Ground state of 29 particles with the inverse-cube repulsion 1/r³ in a 3D harmonic trap

29 identical classical particles move in 3 dimensions, each with the energy U = ρ²/2 at distance ρ from the centre. Each of the 406 pairs adds v = 1/r³, with r the straight-line distance. Enclose the lowest energy E₀ over all configurations.

Bounds are rounded outwards (lower ones down, upper ones up). Gaps come from the printed bounds.

The tangent in r² at r = 2.45 gives v ≥ 0.16999 − 0.016993r² (rounded outwards). As Σ_pairs r² ≤ 29 Σρ², each particle is left with U − 0.492797ρ² ≥ 0, and E₀ ≥ 69.0.

The best of 600 numerical descents (point group C2), with its particles grouped by ρ, and with distances and energies from the unrounded positions:
particles | ρ | nearest r | ΣU | Σv within
5 | 0.88 to 1.05 | 1.37 to 1.38 | 2.312 | 3.184
24 | 2 to 2.27 | 1.4 to 1.53 | 55.989 | 21.310
Pairs between rows add 14.374. The total, verified and rounded up, gives E₀ ≤ 97.169.

Let K(x, x′) = Σ_m K_m(ρ, ρ′) P_m(cos γ), with Legendre polynomials of the angle γ at the centre. If each K_m is a positive semidefinite form in a few functions of ρ, then Σ_ij K, with i = j included, is a sum of squares. Subtracting it and sharing the one-body terms among the pairs gives E₀ ≥ 406 min [v − 2K(x, x′) + W(x) + W(x′)] with W = [U − K(x, x)]/28. With functions adapted to the trial configuration above, a semidefinite program picks K at sampled positions, and the minimum is then bounded rigorously on small cells, and far out by the growth of U. Its dual, the relaxed optimum, is a pair distribution that no configuration need have. The table gives its (uncertified) particle count and mean ρ in zones cut midway between the rows above. Gaps are relative to 29a|v′(a)| = 28.0, with a = 1.46 the median nearest distance.
functions for m = 0, 1, … | relaxed optimum | lower bound | gap | seconds
3 1 1 1 | 20.4 at 1.33, 8.6 at 2.41 | 77.3 | 71% | 4.0
4 3 2 1 1 1 | 1.64 at 0.95, 27.36 at 1.91 | 89.75 | 26% | 4.3
5 3 3 2 2 1 1 1 | 5.83 at 1.09, 23.17 at 2.12 | 95.42 | 6.2% | 5.0
6 4 4 3 3 2 2 2 1 1 | 4.76 at 0.94, 24.24 at 2.14 | 96.722 | 1.6% | 6.3
7 5 5 4 4 3 3 2 2 2 1 1 1 | 4.69 at 0.93, 24.31 at 2.15 | 96.850 | 1.1% | 5.7

A harmonic costs nothing on a thin shell where its own sum vanishes. On the trial's largest row, the unrounded angles give Σ_ij P_m(cos γ) = 0.003, 0.04, 0.05, 0.98, 0.04, 0.82, 0.02, 49.66, 108.65, 20.95, 0.74, 11.21 for m = 1 to 12. Of the best kernel's gap of 0.319 (with shares from unrounded values), 16% is the trial's Σ_ij K, led by m = 4 (5%), m = 6 (4%) and m = 2 (3%). Passing from sampled positions to whole cells loses 12%, and the rest is pairs above the minimum.

The number n of particles with ρ < 1.5 is 5 in the trial and 4.69 in the best kernel's relaxed optimum. Once n is fixed, pairs with two, one or no particles there can have separate minima. For n = 5 a new kernel gives 10 × 0.2410612 + 120 × 0.238843 + 276 × 0.2383818 ≥ 96.865. One more kernel is made for n = 0 to 4 together and one for n = 6 to 29 together (17 s in all), and each n takes the best bound from any kernel, the earlier ones included:
n | E, at least
0 | 97.174
1 | 97.115
2 | 97.049
3 | 96.976
4 | 96.895
5 | 96.865
6 | 96.911
7 | 96.983
8 | 97.060
9 | 97.142
10 to 29 | 97.228
Bounds above 97.169 rule out all but n = 1 to 9 for a ground state. In all, 96.865 ≤ E₀ ≤ 97.169, a gap of 1.1% against the tangent's 101%.